Two qubits with XX coupling, and one mode with tilted coupling

With Pauli matrices X, Y, Z and an untruncated oscillator a, in units of a's quantum,
H = 0.25(Z₁ + Z₂) + 0.25X₁X₂ + a†a + (0.8X₂ + 0.4Z₂)(a + a†).
Bound the ground energy E from below, by sums of squares and by constraints on the ground state's moments.

Bounds are rounded outwards (lower ones down, upper ones up). Gaps and percentages come from the printed numbers, unless stated otherwise.

H is real. A Ritz state with up to 10 quanta gives E ≤ −1.26349221, which is S ≈ 0.704 below the uncoupled level at −0.559. Dropping the square A†A with A = 0.8X₂ + 0.4Z₂ + a leaves −0.8 + 0.25(Z₁ + Z₂) + 0.25X₁X₂, so E ≥ −1.3591, a gap of 0.14 S.

Any other squares A†A may be dropped too, if what remains acts on the qubits alone. Letting A combine a, a† and qubit operators of the same symmetry gives −1.2819, closing 81% of that gap. Further terms in A, the best pair first, with the runners-up in brackets:
X₂a and X₂a†: −1.2683, 95% closed (in their place, the pair with Z₁X₂a would reach about −1.2714 and that with Z₁Z₂a −1.2752).
iX₁Y₂a and iX₁Y₂a†: −1.2664, 97% closed (in their place, the pair with X₁Z₂a would reach about −1.2664 and that with Y₁Y₂a −1.2672).

Allowing every A that is linear in the oscillator is the same as minimizing ⟨H⟩ over moments of degree 2 with all ⟨A†A⟩ ≥ 0, and gives −1.2664. An eigenstate also has ⟨[H, O]⟩ = 0, which that optimum violates. Of the most violated cases, these four gain most, with shares from unrounded bounds:
[H, Z₁Z₂a] = −0.4Z₁ − 0.8iZ₁Y₂ − Z₁Z₂a − 1.6i(Z₁Y₂a² + Z₁Y₂a†a) has the mean −0.035. Imposed alone, it closes 11% of what is left.
[H, iY₁a†a] = 0.8i(Y₁X₂a − Y₁X₂a†) + 0.4i(Y₁Z₂a − Y₁Z₂a†) + 0.5X₁a†a − 0.5Z₁X₂a†a has the mean −0.025. Imposed alone, it closes 9.1% of what is left.
[H, Z₂a] = −0.4 − 0.8iY₂ − Z₂a − 0.5iX₁Y₂a − 1.6i(Y₂a² + Y₂a†a) has the mean 0.028. Imposed alone, it closes 7.3% of what is left.
[H, X₁X₂a] = −0.8X₁ + 0.4iX₁Y₂ − X₁X₂a + 0.5i(X₁Y₂a + Y₁X₂a) + 0.8i(X₁Y₂a² + X₁Y₂a†a) has the mean −0.014. Imposed alone, it closes 5.4% of what is left.
A ground state has ⟨O†[H, O]⟩ ≥ 0 as well, since O cannot lower its energy. One case limits the fourth moment:
O = a²: ⟨1.6X₂a†²a + 0.8Z₂a†²a + 2a†²a²⟩ ≤ 0.

In the table O runs over the products whose commutator fits the degree, and ⟨Oᵢ†[H, Oⱼ]⟩ is a positive matrix.
constraints | moments | lower bound | gap/S | time
degree 2: squares | 51 | −1.2664 | 0.0041 | 10 ms
and [H, O] | 51 | −1.26382 | 4.7e-4 | 20 ms
and O†[H, O] | 51 | −1.263520 | 3.9e-5 | 40 ms
degree 4: squares alone | 125 | −1.2664 | 0.0041 | 50 ms
and O†[H, O] for O = a² | 125 | −1.26368 | 2.7e-4 | 40 ms
and [H, O] | 125 | −1.263537 | 6.4e-5 | 50 ms
and O†[H, O] | 125 | −1.26349285* | 9.1e-7 | 0.3 s
*Proved, but the solver was too inaccurate to tell whether these constraints give more.
Squares of degree 4 alone gain nothing, as their quartic terms cannot cancel. The solver's residuals are bounded with the ground state's ‖aᵏψ‖ ≤ 1.2ᵏ, which follows from taking those powers for O. Maximizing ⟨H⟩ under the last row's constraints gives E ≤ −1.2634914 with no trial state.

With ⟨H⟩ held below the Ritz bound, the sixth row encloses these moments of the equal mixture of ground states:
moment | first row's optimum (uncertified) | proved
⟨Z₁⟩ | −0.797 | [−0.7894, −0.7888]
⟨Z₂⟩ | −0.564 | [−0.5609, −0.5604]
⟨X₁X₂⟩ | −0.539 | [−0.5454, −0.5449]
⟨X₂a⟩ | −0.747 | [−0.7441, −0.7435]
⟨Z₂a⟩ | −0.443 | [−0.4480, −0.4471]
⟨a²⟩ | 0.775 | [0.7737, 0.7745]
⟨a†a⟩ | 0.758 | [0.757, 0.760]